An SU(N) antiferromagnet on a graph of six sites and ten bonds

Each site has one of N colours A, B, …, and Pᵢⱼ swaps two sites. Enclose the lowest eigenvalue E₀ of
  (a) H = 3P₁₂ + 3P₁₃ + P₁₄ + 3P₂₄ + 4P₂₅ + 3P₂₆ + 3P₃₄ + 4P₃₅ + 3P₃₆ + P₄₆, with N = 3
  (b) H = 4P₁₂ + 4P₁₃ + 4P₁₄ + P₂₄ + 4P₂₅ + 3P₂₆ + 3P₃₄ + 3P₃₅ + 4P₃₆ + 3P₄₆, with N = 3

Bounds are rounded outwards (lower ones down, upper ones up). Percentages come from the rounded numbers as printed.

(a) Each swap is ±1, so E₀ ≥ −28. A group of sites is classified by Young diagrams of at most N rows, written by their row lengths. The sum of the swaps of a new site with the group equals the content of the new box, its column minus its row (Jucys and Murphy). Too few colours forbid the lowest contents. The swaps of two new sites with a group add up to their two contents minus their own swap, which must be 1 if their boxes share a row and −1 if they share a column. Split H into the left sides of
  (1/2)(P₁₂ + P₁₃ + P₂₅ + P₃₅) ≥ −1: adding 1 and 5 to {2, 3} gives at least 1 − 2 − 1 from (1, 1), −1 + 0 − 1 from (2)
  (1/2)(P₁₂ + P₁₄ + P₂₆ + P₄₆) ≥ −1: adding 1 and 6 to {2, 4} gives at least 1 − 2 − 1 from (1, 1), −1 + 0 − 1 from (2)
  (1/2)(P₁₃ + P₁₄ + P₃₆ + P₄₆) ≥ −1: adding 1 and 6 to {3, 4} gives at least 1 − 2 − 1 from (1, 1), −1 + 0 − 1 from (2)
  P₂₄ + P₂₅ + P₃₄ + P₃₅ ≥ −2: adding 2 and 3 to {4, 5} gives at least 1 − 2 − 1 from (1, 1), −1 + 0 − 1 from (2)
  (1/2)(P₂₅ + P₂₆ + P₃₅ + P₃₆) ≥ −1: adding 2 and 3 to {5, 6} gives at least 1 − 2 − 1 from (1, 1), −1 + 0 − 1 from (2)
  2(P₁₂ + P₂₄ + P₂₅ + P₂₆ + P₁₃ + P₃₄ + P₃₅ + P₃₆) ≥ −8: adding 2 and 3 to {1, 4, 5, 6} gives at least 0 − 1 + 1 from (2, 1, 1), −2 − 1 − 1 from (2, 2), 0 − 2 − 1 from (3, 1), −1 + 0 − 1 from (4)
The shared terms add up: 1/2 + 1/2 + 2 = 3 for P₁₂, P₁₃, P₂₆, P₃₆; 1/2 + 1 + 1/2 + 2 = 4 for P₂₅, P₃₅; 1/2 + 1/2 = 1 for P₁₄, P₄₆; 1 + 2 = 3 for P₂₄, P₃₄. So E₀ ≥ −14.

For an upper bound, take the antisymmetric states of colours ABC on sites 1, 2 and 5; ABC on sites 3, 4 and 6. A swap is −1 within a group, and between groups its mean is the chance that the two colours agree. So ⟨H⟩ = 3·(−1) + 3·(1/3) + 1/3 + 3·(1/3) + 4·(−1) + 3·(1/3) + 3·(−1) + 4·(1/3) + 3·(−1) − 1 = −28/3 ≤ −9.3333.

Hence −14 ≤ E₀ ≤ −9.3333, a gap of 25% of the trial energy's depth below the spectrum's mean (at 28/3). Numerically (uncertified) E₀ ≈ −14.0000, so the upper bound has all of the slack.

(b) Each swap is ±1, so E₀ ≥ −33. Split H into the left sides of
  (1/2)(P₁₃ + P₁₄ + P₃₆ + P₄₆) ≥ −1: adding 1 and 6 to {3, 4} gives at least 1 − 2 − 1 from (1, 1), −1 + 0 − 1 from (2)
  (1/2)(P₁₂ + P₁₃ + P₁₄) ≥ −1: site 1's box has content at least 1 − N = −2
  (1/2)(P₁₂ + P₁₃ + P₁₄ + P₂₆ + P₃₆ + P₄₆) ≥ −3/2: adding 1 and 6 to {2, 3, 4} gives at least 1 + 2 − 1 from (1, 1, 1), 0 − 2 − 1 from (2, 1), −1 + 0 − 1 from (3)
  (1/2)(P₁₂ + P₂₄ + P₂₅) ≥ −1: site 2's box has content at least −2
  2(P₁₂ + P₂₅ + P₂₆ + P₁₃ + P₃₅ + P₃₆) ≥ −6: adding 2 and 3 to {1, 5, 6} gives at least 1 + 2 − 1 from (1, 1, 1), 0 − 2 − 1 from (2, 1), −1 + 0 − 1 from (3)
  (1/2)(P₁₂ + P₂₄ + P₂₅ + P₂₆ + P₁₃ + P₃₄ + P₃₅ + P₃₆) ≥ −2: adding 2 and 3 to {1, 4, 5, 6} gives at least 0 − 1 + 1 from (2, 1, 1), −2 − 1 − 1 from (2, 2), 0 − 2 − 1 from (3, 1), −1 + 0 − 1 from (4)
  (1/2)(P₃₄ + P₃₅ + P₃₆) ≥ −1: site 3's box has content at least −2
  2(P₁₄ + P₃₄ + P₄₆) ≥ −4: site 4's box has content at least −2
  (1/2)P₁₄ + P₂₅ ≥ −3/2
Here 1/2 + 1/2 + 1/2 + 1/2 + 2 = 4 for P₁₄; 1 + 1/2 + 2 + 1/2 = 4 for P₂₅; 1/2 + 1/2 + 1/2 + 2 + 1/2 = 4 for P₁₃, P₁₂; 1/2 + 1/2 + 2 + 1/2 + 1/2 = 4 for P₃₆; 1/2 + 1/2 + 2 = 3 for P₄₆, P₃₄; 1/2 + 2 + 1/2 = 3 for P₂₆; 1/2 + 1/2 = 1 for P₂₄; 2 + 1/2 + 1/2 = 3 for P₃₅. So E₀ ≥ −19.

For an upper bound, take the antisymmetric states of colours ABC on sites 1, 2 and 5; ABC on sites 3, 4 and 6. So ⟨H⟩ = 4·(−1) + 4·(1/3) + 4·(1/3) + 1/3 + 4·(−1) + 3·(1/3) + 3·(−1) + 3·(1/3) + 4·(−1) + 3·(−1) = −13.

Hence −19 ≤ E₀ ≤ −13, a gap of 25% of the trial energy's depth below the spectrum's mean (at 11). Numerically E₀ ≈ −17.1820, so the upper bound has 70% of the slack.